Critical couplings of the finite-range well √r (1 − r²)², from Birman–Schwinger traces

In the continuum in three dimensions, H = −∇² − g v(r) (ħ = 1, mass ½), with v(r) = √r (1 − r²)² for r < 1 and v = 0 beyond. Bound states with ℓ = 3 appear at couplings g₁ < g₂ < …. Bound the first two from the sums Tₙ = Σⱼ gⱼ⁻ⁿ, then repeat for ℓ = 4 and for ℓ = 5.

Bounds are rounded outwards (lower ones down, upper ones up). Percentages come from the printed numbers.

At zero energy the radial function is r³f, with f″ + 8f′/r = −g v f and f(0) = 1. It joins 1/r⁴ at r = 1 when the Jost function D(g) = f(1) + f′(1)/7 vanishes. In f = Σ(−g)ⁿfₙ, with f₀ = 1, the step from v fₙ to fₙ₊₁ turns r^p into r^(p+2)/((p + 2)(p + 9)). With D = Σ(−g)ⁿdₙ, so that dₙ₊₁ = ∫₀¹ r v fₙ dr/7:

v f₀ = √r − 2r^(5/2) + r^(9/2)
f₁ = 4r^(5/2)/95 − 8r^(9/2)/207 + 4r^(13/2)/351
d₁ = 2/35 − 4/63 + 2/91 = 64/4095 ≈ 0.01562882
v f₁ = 4r³/95 − 2416r⁵/19665 + 100312r⁷/766935 − 496r⁹/8073 + 4r¹¹/351
f₂ = r⁵/1425 − 1208r⁷/963585 + 12539r⁹/13804830 − 248r¹¹/799227 + r¹³/22815
d₂ = 4/3325 − 2416/963585 + 100312/48316905 − 496/621621 + 4/31941 ≈ 0.00009914747
d₃ ≈ 3.513736×10⁻⁷, d₄ ≈ 8.016870×10⁻¹⁰, d₅ ≈ 1.279806×10⁻¹², d₆ ≈ 1.511351×10⁻¹⁵

Decimals are shown rounded, and later steps use unrounded values. D is the determinant Π(1 − g/gⱼ) of a positive kernel, so T₁ = d₁, T₂ = d₁T₁ − 2d₂, and so on by Newton's identities:

T₂ = 4096/16769025 − 47952896/241826109525 = 171008/3720401685 ≈ 0.00004596493
T₃ ≈ 7.183774×10⁻⁷ − 1.5495576×10⁻⁶ + 1.0541209×10⁻⁶ ≈ 2.229407×10⁻⁷
T₄ ≈ 3.484299×10⁻⁹ − 4.557307×10⁻⁹ + 5.491554×10⁻⁹ − 3.206748×10⁻⁹ ≈ 1.211798×10⁻⁹
T₅ ≈ 6.855441×10⁻¹², T₆ ≈ 3.941542×10⁻¹⁴

Positivity means Tₙ^(−1/n) < g₁ < Tₙ₋₁/Tₙ. By Bonferroni's inequalities, the first zero of D cut off at order n is a lower bound for odd n and an upper one for even n. A validated node count gives 171.723 < g₁ < 171.724, and brackets give each printed bound's relative error, from the middle of that interval.

n | Tₙ^(−1/n) | Tₙ₋₁/Tₙ | zero at order n
1 | 63 (63%) | none | 63 (63%)
2 | 147 (14%) | 341 (99%) | none
3 | 164.9 (4.0%) | 207 (21%) | 111 (35%)
4 | 169.4 (1.4%) | 184 (7.1%) | none
5 | 170.92 (0.47%) | 176.8 (3.0%) | 154 (10%)
6 | 171.41 (0.18%) | 174.0 (1.3%) | 184 (7.1%)

Four traces also define a 2×2 Ritz problem, (T₁ − gT₂)(T₃ − gT₄) = (T₂ − gT₃)², or g² − 1449.150g + 228676.3 = 0. Its roots G₁ ≈ 180.21 and G₂ ≈ 1268.9 give g₁ ≤ 180.3, 1.4 times closer than T₃/T₄, and g₂ ≤ 1269. Taking G₂⁻⁴ ≈ 3.86×10⁻¹³ out of T₄ raises that trace's bound from 169.489 to g₁ ≥ 169.502, which removes 0.58% of its error. Taking G₁⁻³ ≈ 1.7087×10⁻⁷ out of T₃ gives g₂ ≥ 267, which is 27% below the node count's g₂ ≈ 367.81.

For ℓ = 4, the divisor is (p + 2)(p + 11) and D = f(1) + f′(1)/9:
v f₀ = √r − 2r^(5/2) + r^(9/2)
f₁ = 4r^(5/2)/115 − 8r^(9/2)/243 + 4r^(13/2)/403
d₁ = 2/45 − 4/81 + 2/117 = 64/5265 ≈ 0.01215575
d₂ ≈ 0.00006277949, d₃ ≈ 1.872349×10⁻⁷, d₄ ≈ 3.685381×10⁻¹⁰
T₂ = 4096/27720225 − 573252608/4565604218175 ≈ 0.00002220317
T₃ ≈ 2.698961×10⁻⁷ − 7.631315×10⁻⁷ + 5.617047×10⁻⁷ ≈ 6.846930×10⁻⁸
T₄ ≈ 8.322954×10⁻¹⁰ − 1.3939036×10⁻⁹ + 2.2759799×10⁻⁹ − 1.4741524×10⁻⁹ ≈ 2.402193×10⁻¹⁰
Then g² − 2168.279g + 525592.1 = 0, so 254.0 ≤ g₁ ≤ 279 and, from T₃, 357 ≤ g₂ ≤ 1891.

For ℓ = 5, the divisor is (p + 2)(p + 13) and D = f(1) + f′(1)/11:
v f₀ = √r − 2r^(5/2) + r^(9/2)
f₁ = 4r^(5/2)/135 − 8r^(9/2)/279 + 4r^(13/2)/455
d₁ = 2/55 − 4/99 + 2/143 = 64/6435 ≈ 0.009945610
v f₁ = 4r³/135 − 368r⁵/4185 + 36472r⁷/380835 − 5872r⁹/126945 + 4r¹¹/455
f₂ = r⁵/2700 − 184r⁷/263655 + 9118r⁹/17137575 − 2936r¹¹/15360345 + r¹³/35490
d₂ = 4/7425 − 368/322245 + 36472/37702665 − 5872/15360345 + 4/65065 ≈ 0.00004328488
d₃ ≈ 1.113192×10⁻⁷, d₄ ≈ 1.924162×10⁻¹⁰
T₂ = 4096/41409225 − 2333696/26957405475 = 1024/82945863 ≈ 0.00001234540
T₃ ≈ 1.2278255×10⁻⁷ − 4.3049451×10⁻⁷ + 3.3395760×10⁻⁷ ≈ 2.624564×10⁻⁸
T₄ ≈ 2.61028906×10⁻¹⁰ − 5.34369204×10⁻¹⁰ + 1.107137346×10⁻⁹ − 7.69664879×10⁻¹⁰ ≈ 6.413217×10⁻¹¹
Then g² − 3049.652g + 1055549 = 0, so 353 ≤ g₁ ≤ 399 and, from T₃, 458 ≤ g₂ ≤ 2652.

In these two cases node counts give g₁ ≈ 259.65 and 364.87, and g₂ ≈ 491.63 and 632.56, so g₂/g₁ goes from 2.14 to 1.89 and 1.73. Bargmann's 1/T₁ now falls short of g₁ by 68% and 72%, and T₂^(−1/2) by 18% and 22%. These intervals don't order the second ℓ = 3 level and the first ℓ = 5 level, which the node count puts at g ≈ 367.81 and 364.87.